An electron in a nanocrystal of cubic symmetry with 38 facets

In nm, the crystal is cut out by x ≤ 3, x + y + z ≤ 5 and 2x + y + z ≤ 7, with their images under every permutation and sign change of x, y and z. Bound the lowest eigenvalue λ of the continuum −∇² with hard walls, and the confinement energy 38.1λ/m meV for an effective mass of m = 0.067 electron masses.

Bounds are rounded outwards (lower ones down, upper ones up). Gaps, percentages and energies in meV come from the printed bounds.

facet | copies | corners | area | distance from (0, 0, 0) | copies×area/distance
x = 3 | 6 | (3, 0, −1), (3, 1, 0), (3, 0, 1), (3, −1, 0) | 2 | 3 | 4
x + y + z = 5 | 8 | (2, 2, 1), (1, 2, 2), (2, 1, 2) | √3/2 | 5√3/3 | 12/5
2x + y + z = 7 | 24 | (3, 0, 1), (3, 1, 0), (7/3, 7/3, 0), (2, 2, 1), (2, 1, 2), (7/3, 0, 7/3) | 5√6/3 | 7√6/6 | 240/7

The volume is 12 + 20/3 + 280/3 = 112, and a ball of that volume has a lower level (Faber–Krahn), so λ ≥ 1.103. A trial state that is constant on scaled copies of the surface gives λ ≤ π²Σ(area/distance)/(3×volume) ≈ π²×40.686/(3×112.00), at most 1.196.

The section at height z or −z has the area S = 92/3 − 16z/3 − 4z²/3 for 0 ≤ z ≤ 1, 32 − 8z for 1 ≤ z ≤ 2, 28z − 10z² for 2 ≤ z ≤ 7/3 and 98 − 56z + 8z² for 7/3 ≤ z ≤ 3. By Faber–Krahn in the plane it costs at least V = (2.4048255…)²π/S, so the lowest level of −f″ + Vf is a lower bound. With each slab's least V, integrate −f″ + Vf = 1.01f downwards from f(3) = 0:

down to z | largest S | V ≥ | −f′/f
2.8 | 3.920 | 4.63 | 5.24
2.6 | 6.480 | 2.80 | 2.76
2.4 | 9.680 | 1.87 | 1.90
2.2 | 13.20 | 1.37 | 1.43
2 | 16.00 | 1.13 | 1.13
1.8 | 17.60 | 1.03 | 0.925
1.6 | 19.20 | 0.946 | 0.770
1.4 | 20.80 | 0.873 | 0.643
1.2 | 22.40 | 0.811 | 0.534
1 | 24.00 | 0.757 | 0.437
0.8 | 25.55 | 0.711 | 0.346
0.6 | 26.99 | 0.673 | 0.260
0.4 | 28.32 | 0.641 | 0.177
0.2 | 29.55 | 0.614 | 0.094
0 | 30.67 | 0.592 | 0.0098

With no node and f still growing at the middle, λ ≥ 1.01. Among states even under x → −x, y → −y and z → −z, Liu's Crouzeix–Raviart bound (9950 faces) puts the first two levels above 1.07 and 3.2. Given the second, Lehmann–Goerisch turns each Ritz upper bound into a lower one, here with polynomials on 88 tetrahedra:

degree | functions | lower | upper | gap/upper | time
2 | 133 | 1.114 | 1.130 | 1.4% | 20 ms
3 | 430 | 1.1193 | 1.1206 | 0.12% | 50 ms
4 | 998 | 1.11970 | 1.12007 | 0.033% | 90 ms
6 | 3299 | 1.119847 | 1.119910 | 0.0056% | 0.6 s

With 1.119847 ≤ λ ≤ 1.119910, the energy is 636.808 to 636.845 meV, of which Faber–Krahn proves 98% and the slices 90%. The lowest level that is odd under x → −x lies in [2.28818, 2.28919], by the same method, so it is 664.34 to 664.96 meV higher.